Handy–Bessis bounds for a symmetric top in the potential −30 cos θ + 10 cos⁶θ, with M = 1 and K = 2

A symmetric top, whose axis is at an angle θ to a field, has H = J² + V with V = −30 cos θ + 10 cos⁶θ. Energies are in units of the rotational constant B, and leave out the constant (A − B)K². The angular momentum is M = 1 about the field and K = 2 about the axis, and J is not truncated. Bound the lowest level of this sector, E₀.

Bounds, including derived ones, are rounded outwards (lower ones down, upper ones up). Widths and widening factors come from the printed numbers.

Let z = cos θ, with a prime for d/dz. The lowest state has no node, so μₜ = ∫zᵗ Gψ dz, with G = (1 − z)^(1/2) (1 + z)^(3/2), are the moments of a positive measure. For a test function Gh, (H − E)Gh = GR with
  R = (z² − 1)h″ + (6z − 2)h′ + (10z⁶ − 30z + 6 − E)h.
At E = E₀, ∫GRψ dz = 0. Taking h = zᵗ gives
  10μₜ₊₆ − 30μₜ₊₁ + [(t + 2)(t + 3) − E]μₜ − 2tμₜ₋₁ − t(t − 1)μₜ₋₂ = 0
With μ₀ = 1, in terms of E, μ₁, μ₂, μ₃ and μ₄,
  μ₆ = −0.6 + 0.1E + 3μ₁
  μ₇ = 0.2 − 1.2μ₁ + 0.1Eμ₁ + 3μ₂
  μ₈ = 0.2 + 0.4μ₁ − 2μ₂ + 0.1Eμ₂ + 3μ₃
  μ₉ = 0.6μ₁ + 0.6μ₂ − 3μ₃ + 0.1Eμ₃ + 3μ₄

Their Hankel matrix must be positive, also when weighted by 1 − z². For instance,
  μ₄μ₆ − μ₅² = −0.6μ₄ + 0.1Eμ₄ + 3μ₁μ₄ − μ₅² ≥ 0
  μ₆μ₈ − μ₇² = −0.16 + 0.02E + 0.84μ₁ − 0.26Eμ₂ + 0.01E²μ₂ − 1.8μ₃ + 0.3Eμ₃ − 0.24μ₁² + 0.24Eμ₁² − 0.01E²μ₁² + 1.2μ₁μ₂ − 0.3Eμ₁μ₂ + 9μ₁μ₃ − 9μ₂² ≥ 0
Where that fails, some h has R > 0, which the integral above forbids at E₀. At E = −11,
  h = z² + 0.2
  h′ = 2z
  h″ = 2
  R = 10z⁸ + 2z⁶ − 30z³ + 31z² − 10z + 1.4
R is positive for −1 < z < 1, with minimum 0.035 at z ≈ 0.762. As h > 0 too, the local energy E + R/h exceeds E, and E₀ > −11 (Barta).
At E = −10.2,
  h = −z⁶ + 1.3z⁴ + 0.1z³ + 1.2z² + 0.6z + 0.23
  h′ = −6z⁵ + 5.2z³ + 0.3z² + 2.4z + 0.6
  h″ = −30z⁴ + 15.6z² + 0.6z + 2.4
  R = −10z¹² + 13z¹⁰ + z⁹ + 12z⁸ + 36z⁷ − 79.9z⁶ − 27z⁵ + 94.86z⁴ − 42.38z³ + 2.04z² + 1.02z + 0.126
R is positive for −1 < z < 1, with minimum 0.013 at z ≈ 0.822. Also h > 0, so E₀ > −10.2.
At E = −7,
  h = −z² − 1.3z + 0.2
  h′ = −2z − 1.3
  h″ = −2
  R = −10z⁸ − 13z⁷ + 2z⁶ + 30z³ + 12z² − 26.7z + 7.2
R is positive for −1 < z < 1, with minimum 0.29 at z ≈ 0.434. Here h changes sign at z ≈ 0.139. Kept only where h < 0, so that hR < 0, the test function is a trial state of energy below E, so E₀ < −7.
At E = −10.08,
  h = z⁶ − z⁵ + 0.2z⁴ − 0.57z³ − 0.53z² − 0.43z − 0.111
  h′ = 6z⁵ − 5z⁴ + 0.8z³ − 1.71z² − 1.06z − 0.43
  h″ = 30z⁴ − 20z³ + 2.4z² − 3.42z − 1.06
  R = 10z¹² − 10z¹¹ + 2z¹⁰ − 5.7z⁹ − 5.3z⁸ − 34.3z⁷ + 110.97z⁶ − 84.08z⁵ + 7.516z⁴ + 11.4544z³ − 2.0224z² − 0.6244z + 0.13512
R is positive for −1 < z < 1, with minimum 0.0014 at z ≈ 0.689. Here h changes sign at z ≈ −0.327, so E₀ < −10.08.
The table has the best bounds found as more moments are used, each with an exactly checked h. Diagonalization guides the search for E. The interval's width is relative to the first excitation energy in this sector, E₁ − E₀ ≈ 13.8.

moments up to | matrix size | E₀ | width | seconds
z⁶ | 4 | [−15.8, 46.2] | 4.5 | 0.04
z⁸ | 5 | [−10.8, −7.7] | 0.22 | 0.03
z¹⁰ | 6 | [−10.7, −9.3] | 0.10 | 0.04
z¹² | 7 | [−10.18, −10.089] | 0.0066 | 0.05
z¹⁴ | 8 | [−10.128, −10.110] | 0.0013 | 0.06
z¹⁶ | 9 | [−10.1192, −10.1167] | 1.8×10⁻⁴ | 0.07
z²⁰ | 11 | [−10.118075, −10.118052] | 1.7×10⁻⁶ | 0.1
z²⁴ | 13 | [−10.1180637, −10.1180636] | 7.2×10⁻⁹ | 0.2

With moments up to z¹⁰: leaving out the matrix weighted by 1 − z² widens the interval to [−10.8, −8.8], by a factor of 1.4.

E₀ is concave in the coefficient of z⁶ in V, with slope ⟨z⁶⟩. The same method gives E₀ ≥ −10.582306 at 8 and E₀ ≥ −9.6762 at 12. The chords to E₀ ≤ −10.1180636 at 10 put ⟨z⁶⟩ in [0.220, 0.233], and diagonalization gives 0.226.

Perturbation theory about the free top multiplies its lowest state by 1 + h₁ + h₂ + …, with
  h₁ = (11145z − 345z² − 175z³ − 315z⁴ − 84z⁵ − 350z⁶)/2310
Its partial sums, of the terms as rounded, compare with the best bounds on E₀ as follows.

order | energy term | sum | (sum − nearer bound)/(E₁ − E₀)
0 and 1 | −258/77 ≈ −3.35 | −3.35 | 0.49
2 | ≈ −16.34 | −19.69 | −0.69
3 | ≈ 17.49 | −2.20 | 0.57
4 | ≈ 0.76 | −1.44 | 0.63
5 | ≈ −50.87 | −52.31 | −3.1
6 | ≈ 87.06 | 34.75 | 3.3

Let E* be the lowest level for M = 2. With test functions (1 + z)² h,
  R = (z² − 1)h″ + (6z − 4)h′ + (10z⁶ − 30z + 6 − E)h
  10μₜ₊₆ − 30μₜ₊₁ + [(t + 2)(t + 3) − E]μₜ − 4tμₜ₋₁ − t(t − 1)μₜ₋₂ = 0
  μ₆ = −0.6 + 0.1E + 3μ₁
  μ₇ = 0.4 − 1.2μ₁ + 0.1Eμ₁ + 3μ₂
  μ₈ = 0.2 + 0.8μ₁ − 2μ₂ + 0.1Eμ₂ + 3μ₃
At E = −14,
  h = −z⁴ − 2z³ + 7z² − 3z + 1.3
  h′ = −4z³ − 6z² + 14z − 3
  h″ = −12z² − 12z + 14
  R = −10z¹⁰ − 20z⁹ + 70z⁸ − 30z⁷ + 13z⁶ + 30z⁵ + 4z⁴ − 282z³ + 364z² − 161z + 24
R is positive for −1 < z < 1, with minimum 0.087 at z ≈ 0.870. Also h > 0, so E* > −14.
At E = −13.2,
  h = z⁴ − 2z³ + 1.3z² − 0.7z + 0.074
  h′ = 4z³ − 6z² + 2.6z − 0.7
  h″ = 12z² − 12z + 2.6
  R = 10z¹⁰ − 20z⁹ + 13z⁸ − 7z⁷ + 0.74z⁶ − 30z⁵ + 115.2z⁴ − 141.4z³ + 76.16z² − 18.26z + 1.6208
R is positive for −1 < z < 1, with minimum 0.0038 at z ≈ 0.748. Here h changes sign at z ≈ 0.132, so E* < −13.2.
Moments up to z²⁴ put E* in [−13.4807507, −13.4807505], and E* − E₀ in [−3.3626871, −3.3626868].